Diffusion coefficient of an exclusion process whose hops depend on four neighbours

Each site of an infinite chain is empty (0) or holds a particle (1). Strings of adjacent sites change at these rates:
001000 ⇌ 000100: 5 both ways
001001 ⇌ 000101: 1 both ways
001010 ⇌ 000110: 1 both ways
001011 ⇌ 000111: 1 both ways
011000 ⇌ 010100: 1 both ways
011001 ⇌ 010101: 5 both ways
011010 ⇌ 010110: 5 both ways
011011 ⇌ 010111: 3 both ways
101000 ⇌ 100100: 1 both ways
101001 ⇌ 100101: 5 both ways
101010 ⇌ 100110: 5 both ways
101011 ⇌ 100111: 3 both ways
111000 ⇌ 110100: 1 both ways
111001 ⇌ 110101: 3 both ways
111010 ⇌ 110110: 3 both ways
111011 ⇌ 110111: 1 both ways
In equilibrium the sites are independent, and 0, 1 have probabilities 3/4, 1/4. Particles are conserved, so there is no gap: if nothing else is conserved, hydrodynamics predicts that a wave of small wave number k relaxes at the rate Dk². Bound the Green–Kubo coefficient D.

Bounds are rounded outwards (lower ones down, upper ones up). Percentages come from the printed bounds, and the one after “at least” is rounded down.

The density is 1/4, and the particle number's variance per site is χ = 3/16. By the Varadhan–Spohn formula, Dχ is the infimum of ΣPc(d + δG)². The sum is over the forward moves, of probability P, rate c and particle displacement d, and δG is the change in any weighted count G of local patterns. G = 0 gives Dχ ≤ (243/4096)(5) + (81/4096) + (81/4096) + (27/4096) + (81/4096) + (27/4096)(5) + (27/4096)(5) + (9/4096)(3) + (81/4096) + (27/4096)(5) + (27/4096)(5) + (9/4096)(3) + (27/4096) + (9/4096)(3) + (9/4096)(3) + (3/4096) = 561/1024, so D ≤ 187/64.

Upper bounds. Let N count a pattern, with * for any site. Scaling one count optimally removes b²/A, where b = ΣPc·d·δG and A = ΣPc·δG². For G = N(1**11) − N(11**1), the flux Pc, in units of 1/524288, splits by (d, δG) as (1, −2): 1215, (1, −1): 23004, (1, 0): 212388, (1, 1): 49896, (1, 2): 729. The distinct gains from a pattern of up to 5 sites that contains no 0, alone or less its mirror image:
G | b | A | D ≤
N(1*11) | 27/1024 | 315/4096 | 2.874
N(1**11) | 405/16384 | 0.1243 | 2.896
N(1*111) | 135/32768 | 0.01881 | 2.918
N(1*11) − N(11*1) | 27/512 | 189/1024 | 2.842
N(1**11) − N(11**1) | 405/8192 | 0.1539 | 2.838
N(1*111) − N(111*1) | 135/16384 | 513/16384 | 2.911
Together, N(1**11) − N(11**1), N(1*11) − N(11*1) and N(1*111) − N(111*1) have A = [[0.15388,−891/16384,0.016994], [−891/16384,189/1024,27/1024], [0.016994,27/1024,513/16384]] and b = (405/8192, 27/512, 135/16384). The weights −A⁻¹b = (−0.557, −0.518, 0.475) remove b·A⁻¹b, and give D ≤ 2.651.

Lower bounds. Take other reversible rates a, of either sign, on the same moves, such that forward minus backward rates in a window equal h(window less its last site) − h(window less its first). Then ΣPa·δG = 0 for every G, and Cauchy–Schwarz gives Dχ ≥ (ΣPad)²/Σ(Pa²/c).
With each rule padded to 6 sites, take a = 2 for 001000→000100, 1 for 001001→000101, 1 for 001010→000110, 1 for 001011→000111, 1 for 011000→010100, 1 for 011010→010110, 1 for 011011→010111, 1 for 101000→100100, 1 for 111000→110100, 1 for 111010→110110, 1 for 111011→110111, and otherwise 0. Then h = 2[**1**] − [**1*1] − [**11*] + [**111] + [*1**1] − [*1*11] − [*11**] + [*111*] + [1**1*] − [1*1**] − [11*1*] + [111**], where brackets test a pattern. So Dχ ≥ (57/256)²/(0.1433), and D ≥ 1.845.

Optimizing over all patterns, or all such rates, within a window:
sites | independent choices of a | D ≥ | D ≤ | seconds
2 | – | – | 2.922 | <0.01
3 | – | – | 2.922 | <0.01
4 | – | – | 2.842 | <0.01
5 | – | – | 2.651 | 0.01
6 | 4 | 1.853 | 2.425 | 0.02
7 | – | – | 2.370 | 0.1
8 | 10 | 2.004 | 2.339 | 0.5
10 | 32 | 2.110 | – | 1

So 2.110 ≤ D ≤ 2.339, a width of 9.8% of the upper bound. The uncorrelated estimate G = 0 is too high by at least 24%. With the same rates at other densities (a on 8 sites, G on 7):
density | bound from G = 0 | D ≥ | D ≤
1/28 | 4.478 | 4.433 | 4.447
1/10 | 3.762 | 3.477 | 3.575
1/2 | 2.750 | 2.097 | 2.324
3/4 | 2.422 | 2.281 | 2.319